An exotic atom with one τ⁻, three K⁻ and one π⁻ around a charge 5

One τ⁻, three K⁻ and one π⁻, with masses rounded to 13, 7/2 and 1, move in the continuum around a fixed point charge, with Coulomb forces alone: H = Σ (pᵢ²/(2mᵢ) − 5/rᵢ) + Σ 1/rᵢⱼ. The K⁻ are bosons. Bound the lowest energy E.

Final and intermediate bounds are rounded outwards (lower ones down, upper ones up). Gaps come from the printed bounds.

1. No repulsion. The 1s orbitals have exponents 65, 35/2 and 5 and energies −325/2, −175/4 and −25/2, so E ≥ −325/2 − 3·(175/4) − 25/2 = −1225/4 ≥ −306.3.

2. Pair projections. By Cauchy–Schwarz, 1/rᵢⱼ is at least 1/⟨rᵢⱼ⟩ times the projector on both being in 1s. For 1s exponents a and b, ⟨r⟩ = 3/(2a) + 3/(2b) − (3a² + 7ab + 3b²)/(2(a + b)³). With lengths in units of 1/5:
τ⁻K⁻: ⟨r⟩ = 3/26 + 3/7 − (3·13² + 7·13·(7/2) + 3·(7/2)²)/(2·(33/2)³) ≤ 0.4480, and 5/0.4480 ≥ 11.16
τ⁻π⁻: ⟨r⟩ = 3/26 + 3/2 − (3·13² + 7·13 + 3·1²)/(2·14³) ≤ 1.506, and 5/1.506 ≥ 3.32
K⁻K⁻: ⟨r⟩ = 35/(16·(7/2)) = 0.625, and 5/0.625 = 8
K⁻π⁻: ⟨r⟩ = 3/7 + 3/2 − (3·(7/2)² + 7·(7/2) + 3·1²)/(2·(9/2)³) ≤ 1.577, and 5/1.577 ≥ 3.17
Leaving 1s costs at least 121.8 for τ⁻, 32.8 for K⁻ and 9.3 for π⁻. The projectors commute, so it's enough to list the extra energy by how many of each species stay in 1s:
(1, 3, 1): 3·11.16 + 3.32 + 3·8 + 3·3.17 = 70.31
(1, 3, 0): 9.3 + 3·11.16 + 3·8 = 66.78
(1, 2, 1): 32.8 + 2·11.16 + 3.32 + 8 + 2·3.17 = 72.78
(1, 2, 0): 32.8 + 9.3 + 2·11.16 + 8 = 72.42
(1, 1, 1): 2·32.8 + 11.16 + 3.32 + 3.17 = 83.25
(0, 3, 1): 121.8 + 3·8 + 3·3.17 = 155.31
In all other cases the excitations alone cost more than the first row. The least is at (1, 3, 0), so E ≥ −1225/4 + 66.78 ≥ −239.5.

3. A trial state. The orbital e^(−ar) has ⟨p²⟩ = a² and ⟨1/r⟩ = a, and repels e^(−br) by ab(a² + 3ab + b²)/(a + b)³. Use e^(−64r) for τ⁻, e^(−12r) for K⁻ and e^(−r) for π⁻.
τ⁻: 64²/26 − 5·64 ≤ −162.4
K⁻: 12²/7 − 5·12 ≤ −39.4
π⁻: 1²/2 − 5 = −4.5
τ⁻K⁻: ⟨1/r⟩ = 64·12·(64² + 3·64·12 + 12²)/76³ ≤ 11.45
τ⁻π⁻: ⟨1/r⟩ = 64·(64² + 3·64 + 1²)/65³ ≤ 1.00
K⁻K⁻: ⟨1/r⟩ = 5·12/8 = 7.5
K⁻π⁻: ⟨1/r⟩ = 12·(12² + 3·12 + 1²)/13³ ≤ 0.99
E ≤ −162.4 − 3·39.4 − 4.5 + 3·11.45 + 1.00 + 3·7.5 + 3·0.99 ≤ −224.2.

Result: −239.5 ≤ E ≤ −224.2. The gap is 18.6% of the trial energy's rise above step 1, 82.1. The trial orbitals correspond to charges of about 4.92 for τ⁻, 3.43 for K⁻ and 1.00 for π⁻. Step 2 is limited by the escape of one π⁻ from 1s, which saves 3.53 against (1, 3, 1).

Second case. One τ⁻, three K⁻ and one π⁻, with masses rounded to 13, 7/2 and 1, move in the continuum around a fixed point charge, with Coulomb forces alone: H = Σ (pᵢ²/(2mᵢ) − 12/rᵢ) + Σ 1/rᵢⱼ.

1. No repulsion. The 1s orbitals have exponents 156, 42 and 12 and energies −936, −252 and −72, so E ≥ −936 − 3·252 − 72 = −1764.

2. Pair projections. With lengths in units of 1/12:
τ⁻K⁻: ⟨r⟩ = 3/26 + 3/7 − (3·13² + 7·13·(7/2) + 3·(7/2)²)/(2·(33/2)³) ≤ 0.4480, and 12/0.4480 ≥ 26.78
τ⁻π⁻: ⟨r⟩ = 3/26 + 3/2 − (3·13² + 7·13 + 3·1²)/(2·14³) ≤ 1.506, and 12/1.506 ≥ 7.96
K⁻K⁻: ⟨r⟩ = 35/(16·(7/2)) = 0.625, and 12/0.625 = 19.2
K⁻π⁻: ⟨r⟩ = 3/7 + 3/2 − (3·(7/2)² + 7·(7/2) + 3·1²)/(2·(9/2)³) ≤ 1.577, and 12/1.577 ≥ 7.60
Leaving 1s costs at least 702 for τ⁻, 189 for K⁻ and 54 for π⁻.
(1, 3, 1): 3·26.78 + 7.96 + 3·19.2 + 3·7.60 = 168.7
(1, 3, 0): 54 + 3·26.78 + 3·19.2 = 191.94
(1, 2, 1): 189 + 2·26.78 + 7.96 + 19.2 + 2·7.60 = 284.92
(0, 3, 1): 702 + 3·19.2 + 3·7.60 = 782.4
In all other cases the excitations alone cost more than the first row. The least is at (1, 3, 1), so E ≥ −1764 + 168.7 = −1595.3.

3. A trial state. Use e^(−155r) for τ⁻, e^(−37r) for K⁻ and e^(−8r) for π⁻.
τ⁻: 155²/26 − 12·155 ≤ −935.9
K⁻: 37²/7 − 12·37 ≤ −248.4
π⁻: 8²/2 − 12·8 = −64
τ⁻K⁻: ⟨1/r⟩ = 155·37·(155² + 3·155·37 + 37²)/192³ ≤ 34.52
τ⁻π⁻: ⟨1/r⟩ = 155·8·(155² + 3·155·8 + 8²)/163³ ≤ 7.97
K⁻K⁻: ⟨1/r⟩ = 5·37/8 ≤ 23.13
K⁻π⁻: ⟨1/r⟩ = 37·8·(37² + 3·37·8 + 8²)/45³ ≤ 7.54
E ≤ −935.9 − 3·248.4 − 64 + 3·34.52 + 7.97 + 3·23.13 + 3·7.54 ≤ −1541.5.

Result: −1595.3 ≤ E ≤ −1541.5. The gap is 24.2% of the trial energy's rise above step 1, 222.5. The trial orbitals correspond to charges of about 11.9 for τ⁻, 10.6 for K⁻ and 8.00 for π⁻.

Third case. One τ⁻, three K⁻ and one π⁻, with masses rounded to 13, 7/2 and 1, move in the continuum around a fixed point charge, with Coulomb forces alone: H = Σ (pᵢ²/(2mᵢ) − 20/rᵢ) + Σ 1/rᵢⱼ.

1. No repulsion. The 1s orbitals have exponents 260, 70 and 20 and energies −2600, −700 and −200, so E ≥ −2600 − 3·700 − 200 = −4900.

2. Pair projections. With lengths in units of 1/20:
τ⁻K⁻: ⟨r⟩ = 3/26 + 3/7 − (3·13² + 7·13·(7/2) + 3·(7/2)²)/(2·(33/2)³) ≤ 0.4480, and 20/0.4480 ≥ 44.64
τ⁻π⁻: ⟨r⟩ = 3/26 + 3/2 − (3·13² + 7·13 + 3·1²)/(2·14³) ≤ 1.506, and 20/1.506 ≥ 13.28
K⁻K⁻: ⟨r⟩ = 35/(16·(7/2)) = 0.625, and 20/0.625 = 32
K⁻π⁻: ⟨r⟩ = 3/7 + 3/2 − (3·(7/2)² + 7·(7/2) + 3·1²)/(2·(9/2)³) ≤ 1.577, and 20/1.577 ≥ 12.68
Leaving 1s costs at least 1950 for τ⁻, 525 for K⁻ and 150 for π⁻.
(1, 3, 1): 3·44.64 + 13.28 + 3·32 + 3·12.68 = 281.24
(1, 3, 0): 150 + 3·44.64 + 3·32 = 379.92
(1, 2, 1): 525 + 2·44.64 + 13.28 + 32 + 2·12.68 = 684.92
(0, 3, 1): 1950 + 3·32 + 3·12.68 = 2084.04
In all other cases the excitations alone cost more than the first row. The least is at (1, 3, 1), so E ≥ −4900 + 281.24 ≥ −4618.8.

3. A trial state. Use e^(−260r) for τ⁻, e^(−65r) for K⁻ and e^(−17r) for π⁻.
τ⁻: 260²/26 − 20·260 = −2600
K⁻: 65²/7 − 20·65 ≤ −696.4
π⁻: 17²/2 − 20·17 = −195.5
τ⁻K⁻: ⟨1/r⟩ = 260·65·(260² + 3·260·65 + 65²)/325³ = 60.32
τ⁻π⁻: ⟨1/r⟩ = 260·17·(260² + 3·260·17 + 17²)/277³ ≤ 16.88
K⁻K⁻: ⟨1/r⟩ = 5·65/8 ≤ 40.63
K⁻π⁻: ⟨1/r⟩ = 65·17·(65² + 3·65·17 + 17²)/82³ ≤ 15.70
E ≤ −2600 − 3·696.4 − 195.5 + 3·60.32 + 16.88 + 3·40.63 + 3·15.70 ≤ −4517.8.

Result: −4618.8 ≤ E ≤ −4517.8. The gap is 26.4% of the trial energy's rise above step 1, 382.2. The trial orbitals correspond to charges of about 20.0 for τ⁻, 18.6 for K⁻ and 17.0 for π⁻.